Free energy of a spin-1/2 Heisenberg cluster of seven sites

Quantum spins a, b, c, d, e, f, g of size 1/2 have H = ΣJ S·S′ = 3 (a·b + d·f + d·g + f·g) + a·e + b·e + c·e + d·e. With ħ and Boltzmann's constant 1, bound F = −T ln Z at T = 2.

Bounds are rounded outwards (lower ones down, upper ones up), and the gaps between them come from the printed numbers.

There are 2⁷ = 128 states. With X = S(S + 1) = 3/4, the means mₙ of Hⁿ over them are m₁ = 0, m₂ = ΣJ²XX′/3 = (4×9×(3/4)² + 4×(3/4)²)/3 = 15/2 and, with two triangles, abe and dfg, m₃ = (2/3)ΣΠ(JX) − ΣJ³XX′/6 = (2/3)(81/64 + 729/64) − 63/6 = −33/16. Exact integer traces give the next ones as 3525/32, −8115/64, 256839/128, −2278353/512.

Adding angular momenta, 3 a·b ≥ −9/4, e·(a + b + c + d) ≥ −3/2 and 3 (d·f + d·g + f·g) ≥ −9/4, so H ≥ −6. Parallel spins give the ceiling 4.

Z/128 is the mean over the spectrum of φ(x) = exp(−(1/2)x), whose derivatives alternate in sign. A Gauss, Radau or Lobatto rule replaces the spectrum by a few weighted nodes with the same first K moments. It fixes none, one or both of those two ends as nodes, and the others are the roots of an orthogonal polynomial. By Hermite's remainder it overestimates Z if it has a node at −6, and otherwise underestimates it.
K = 2: Radau gives (5/29) φ(−6) + (24/29) φ(5/4) ≈ 3.463 + 0.443, so F ≥ −12.430.
   Radau gives (32/47) φ(−15/8) + (15/47) φ(4) ≈ 1.739 + 0.043, so F ≤ −10.859.
K = 3: Lobatto gives (64/765) φ(−6) + 0.6612 φ(−69/88) + (537/2105) φ(4) ≈ 1.6804 + 0.9786 + 0.0345, so F ≥ −11.686.
   Gauss, from the roots of 40x² + 11x − 300, gives 0.4749 φ(−2.880) + 0.5251 φ(2.605) ≈ 2.004 + 0.143, so F ≤ −11.232.
K = 4: Radau, from the roots of 5728x² − 7528x − 31581, gives 0.05177 φ(−6) + 0.5382 φ(−1.781) + 0.4100 φ(3.095) ≈ 1.040 + 1.311 + 0.087, so F ≥ −11.487.
   Radau, from the roots of 2048x² + 6632x − 3981, gives 0.28875 φ(−3.7558) + 0.50554 φ(0.5176) + 0.20571 φ(4) ≈ 1.888 + 0.390 + 0.028, so F ≤ −11.375.
K = 5: Lobatto, from the roots of 19970x² + 26601x − 68667, gives 0.03386 φ(−6) + 0.39173 φ(−2.6363) + 0.3939 φ(1.304) + 0.1805 φ(4) ≈ 0.680 + 1.464 + 0.205 + 0.024, so F ≥ −11.433.
   Gauss, from the roots of x³ + 1.5192x² − 14.270x − 9.3318, gives 0.18656 φ(−4.322) + 0.48885 φ(−0.6293) + 0.32459 φ(3.432) ≈ 1.619 + 0.670 + 0.058, so F ≤ −11.410.
K = 6: Radau, from the roots of x³ − 0.0276499x² − 12.2367x − 0.803123, gives 0.021284 φ(−6) + 0.25599 φ(−3.4509) + 0.4295 φ(−0.06567) + 0.2932 φ(3.544) ≈ 0.428 + 1.437 + 0.444 + 0.050, so F ≥ −11.421.
   Radau, from the roots of x³ + 3.667x² − 7.316x − 13.51, gives 0.14001 φ(−4.618) + 0.43665 φ(−1.300) + 0.27401 φ(2.251) + 0.14933 φ(4) ≈ 1.409 + 0.836 + 0.089 + 0.020, so F ≤ −11.416.

Twenty traces took <0.01 s. Gaps are relative to −T ln 128 − F, which is 1.71 at the last row's midpoint.
K | F ≥ | F ≤ | gap
6 | −11.4202 | −11.4164 | 0.22%
7 | −11.41827 | −11.41770 | 0.033%
8 | −11.417988 | −11.417911 | 0.0045%
9 | −11.4179506 | −11.4179411 | 0.00056%
10 | −11.41794514 | −11.41794414 | 5.8×10⁻⁵%
For the lower bound at K = 6, the bond-by-bond floor −12 gives −11.4316, and the floor −5.51 from a certified diagonalization gives −11.4194.

The susceptibility has χT = tr M²e^(−H/T)/Z, with M = ΣSᶻ. The same rules bound that trace, on the spectrum weighted by M², and it is divided by the opposite bound on Z. The mean of M² over all states is ΣX/3 = 7/4, that of M²H is (2/9)ΣJXX′ = 2, and higher powers of H give 215/16, 1835/64, 23839/128, 98867/256. With K = 12:
T | F ≥ | F ≤ | χT ≥ | χT ≤
8 | −39.286 | −39.285 | 1.506 | 1.507
4 | −20.331 | −20.330 | 1.288 | 1.289
2 | −11.418 | −11.417 | 0.966 | 0.967
1 | −7.643 | −7.642 | 0.645 | 0.646
1/2 | −6.248 | −6.245 | 0.401 | 0.407